Ground state of 20 particles with the logarithmic repulsion −ln r on an open cylinder

20 identical classical particles lie on the cylinder ρ = 1, 0 ≤ z ≤ 4 (ρ is the distance from the z axis). Each of the 190 pairs adds v = −ln r, with r the straight-line distance. Enclose the lowest energy E₀ over all configurations.

Bounds, including the cost of any other n, are rounded outwards (lower ones down, upper ones up). Gaps come from the printed bounds, and shares of the gap are rounded so that they add up.

The tangent in r² at r = 3.24 gives v ≥ −0.67558 − 0.04763r² (rounded outwards). All points lie in a ball of squared radius 5, so Σ_pairs r² ≤ 2000, and E₀ ≥ −223.7. A regular 20-gon at ρ = 1 has the distances 0.313, 0.618, 0.908, 1.176, 1.414, 1.618, 1.782, 1.902, 1.975, 2. Unrounded, they give v = 1.162, 0.4812, 0.09653, −0.1618, −0.3466, −0.4812, −0.5777, −0.6430, −0.6808, −0.6931, so E₀ ≤ −29.

The best of 600 numerical descents (point group C2v), with its particles grouped by place on the meridian, and with distances and energies from the unrounded positions:
particles | ρ | z | azimuths φ (°) | nearest r | Σv within
9 | 1 | 0 | 0 40 80 121 160 200 240 281 321 | 0.67 to 0.69 | −9.88640
2 | 1 | 2 | 70 250 | 2 | −0.69315
9 | 1 | 4 | 0 40 80 121 160 200 240 281 321 | 0.67 to 0.69 | −9.88640
Pairs between rows add −15.86695 (1 with 2), −116.93446 (1 with 3), −15.86695 (2 with 3). The total, verified and rounded up, gives E₀ ≤ −169.1343.

Let K(x, x′) = Σ_m K_m(s, s′) cos m(φ − φ′), s being the place on the meridian. If each K_m is a positive semidefinite form in a few functions of s, then Σ_ij K, with i = j included, is a sum of squares. Subtracting it and sharing the one-body terms among the pairs gives E₀ ≥ 190 min [v − 2K(x, x′) + W(x) + W(x′)] with W = −K(x, x)/19. With functions adapted to the trial configuration above, a semidefinite program picks K at sampled positions, and the minimum is then bounded rigorously on small cells that cover all positions. Its dual, the relaxed optimum, is a pair distribution that no configuration need have. The table gives its (uncertified) particle count and mean z in zones cut midway between the rows above. Gaps are relative to 20a|v′(a)| = 20.0, with a = 0.679 the median nearest distance.
functions for m = 0, 1, … | relaxed optimum | lower bound | gap | seconds
4 3 1 | 9.95 at 0.13, 0.1 at 2.04, 9.95 at 3.88 | −182.3 | 66% | 5.4
6 4 3 2 | 8.74 at ≈0, 2.52 at 2, 8.74 at 4 | −172.39 | 16% | 6.5
8 6 6 5 3 | 8.92 at ≈0, 2.16 at 2, 8.92 at 4 | −169.820 | 3.4% | 6.4
10 9 9 8 7 6 3 | 8.81 at ≈0, 2.37 at 2, 8.82 at 4 | −169.236 | 0.51% | 10
13 12 11 11 10 9 7 6 3 | 8.79 at ≈0, 2.42 at 2, 8.79 at 4 | −169.1987 | 0.32% | 12

A harmonic costs nothing on a thin ring where its own sum vanishes. On the trial's first row of 9, the unrounded angles give Σ_ij cos m(φ − φ′) = 0, 0.01, 5×10⁻⁸, 1×10⁻⁵, 6×10⁻⁵, 5×10⁻⁸, 0.07, 2×10⁻⁸ for m = 1 to 8. Of the best kernel's gap of 0.0644 (with shares from unrounded values), 91% is the trial's Σ_ij K, led by m = 0 (78%) and m = 4 (12%). Passing from sampled positions to whole cells loses 5%, and the rest is pairs above the minimum.

The number n of particles with 1 < z < 3 is 2 in the trial and 2.42 in the best kernel's relaxed optimum. Once n is fixed, pairs with two, one or no particles there can have separate minima. For n = 2 a new kernel gives 1 × (−1.1098779) + 36 × (−0.8918507) + 153 × (−0.8883686) ≥ −169.1369. One more kernel is made for n = 0 to 1 together and one for n = 3 to 20 together (39 s in all), and each n takes the best bound from any kernel, the earlier ones included:
n | E, at least
0 | −168.1850
1 | −168.7141
2 | −169.1369
3 | −169.0906
4 | −168.7111
5 to 20 | −168.3359
Every ground state thus has n = 2, and any other n costs at least 0.043 more. In all, −169.1369 ≤ E₀ ≤ −169.1343, a gap of 0.013% against the tangent's 273%.